Bosons with frustrated hopping on the ruby lattice at filling 1

Each site of the infinite ruby lattice (the 3.4.6.4 tiling) holds any number of bosons, n = b†b. A site has 2 hexagon bonds and 2 triangle bonds.
H = Σ_hexagon K_ij + ½ Σ_triangle K_ij + Σ u_i, with K_ij = b_i†b_j + h.c. and u = 5n(n − 1).
Bound e, the lowest energy per site at mean density ⟨n⟩ = 1.

Bounds and percentage ranges are rounded outwards (lower ends down, upper ends up). Gaps and other percentages come from the printed numbers.

Anderson's bound writes H as a sum of overlapping cluster Hamiltonians h, each at least its lowest level. A chemical potential handles the density: replacing u by v = u − 0.2n shifts e by −0.2. Each h conserves N = Σ n, so small N can be diagonalized (levels at or near the minimum are rounded down, to certified floors). For the tail of large N, h is bounded by a sum of one-site floors, since ±K_ij ≤ n_i + n_j.
A hexagon bond has h = K₁₂ + (1/3)(v₁ + v₂). On |0, 2⟩, |1, 1⟩, |2, 0⟩ it is [3.2, √2, 0; √2, −2/15, √2; 0, √2, 3.2]. For N = 0…2 the lowest levels are 0, −1.067, −1.0701. For whole n the floor is (5/3)n² − (41/15)n ≥ 2n − 46/15 on each end, so h ≥ 2N − 92/15, which is at least −0.1334 from N = 3 on.
A triangle bond has 1/2 times the h of a hexagon bond.
So e ≥ 0.2 − 1.0701 − 0.5351 ≥ −1.406.

For the star of bonds around a site, let h be 0.65u − 2.28n at the centre, plus the mean of 0.26u − 0.53n + K over its 2 hexagon neighbours, plus the mean of 0.09u + 0.01n + 0.5K over its 2 triangle neighbours. For N = 0…10 the lowest levels are 0, −2.548, −3.159, −3.51, −3.641, −3.6448, −3.425, −3.048, −2.51, −1.805, −0.948. For whole n the floor is 3.25n² − 7.03n ≥ 0.7n − 4.48 on the centre, 0.65n² − 1.415n ≥ 0.7n − 1.63 on each of 2 tips and 0.225n² − 0.47n ≥ 0.7n − 1.485 on each of 2 tips, so h ≥ 0.7N − 10.71, which is at least −3.01 from N = 11 on. The stars add up to H with u replaced by u − 2.8n, so e ≥ 2.8 − 3.6448 ≥ −0.845.

Trial states bound e from above. The best Gutzwiller product of one-site states that was found has probabilities P(0), P(1), … ≈ 0.070, 0.864, 0.065, 0.001, <0.001, … with |⟨b⟩| = 0.59 on 8 of 12 sites, and 0.092, 0.810, 0.096, 0.002, <0.001, … with |⟨b⟩| = 0.69 on 4 of 12 sites; its phases are optimized over a 12-site cell. From its unrounded amplitudes, on-site energy 0.78378 and hopping −0.93476 give e ≤ −0.150. Products of clusters of 2 sites, holding 1/2 of the hexagon bonds, give −0.246. Those of 3 sites, holding 2/3 of the hexagon bonds, give −0.290. Those of 4 sites, holding 2/3 of the hexagon bonds and 1/6 of the triangle bonds, give −0.300.

In the table, a cluster's bonds first have equal weights within a class, each with its share of its ends. Then each u, n and bond gets its own weight. The chemical potential is optimized for every entry. Sectors up to the listed N (lower for a row's smaller clusters) are certified one by one. A star's rim is the bonds among its tips. An asterisk means that the tail's floor is reached, so a higher N could do better. Gaps from the reweighted bounds to −0.300 are relative to T = 0.857, the size of the hopping energy in the cluster product.
clusters | sites | N ≤ | states in the largest sector | e ≥ (equal) | e ≥ (reweighted) | gap | seconds
bonds | 2, 2 | 24 | 25 | −1.406 | −1.406 | 129% | 0.5
pairs of adjacent bonds of one class | 3, 3 | 6 | 28 | −1.121 | −1.081 | 91% | 0.4
triangles + hexagon bonds | 3, 2 | 6 | 28 | −1.127 | −1.074 | 90% | 0.2
4-rings | 4 | 8 | 165 | −1.008 | −1.008 | 83% | 0.1
stars | 5 | 9 | 715 | −0.879 | −0.845 | 64% | 1
stars with their rims | 5 | 14 | 3060 | −0.798 | −0.690* | 46% | 28

For the stars with their rims, leaving the weights of n, of u or of the bonds unoptimized gives −0.737, −0.792 or −0.747. With all weights free, also making equivalent sites agree on every P(n) up to n = 4 gives −0.682. Thus −0.682 ≤ e ≤ −0.300, and the Gutzwiller bound is too high by 17% to 63% of T.

With the hopping scaled by s, using reweighted stars with their rims:
s | e ≥ | Gutzwiller e ≤ | its largest |⟨b⟩|
1/4 | −0.036 (limited by the tail) | 0.000 | 0
1/2 | −0.157 (limited by the tail) | 0.000 | 0
3/4 | −0.377 (limited by the tail) | −0.002 | 0.29
5/4 | −1.077 (limited by the tail) | −0.438 | 0.81
3/2 | −1.519 (limited by the tail) | −0.802 | 0.87
2 | −2.508 (limited by the tail) | −1.659 | 0.93
As e is concave in s, the true hopping energy at s = 1 is at least (−2.508 + 0.3)/1 = −2.208 and at most (−0.3 + 0.036)/0.75 = −0.352.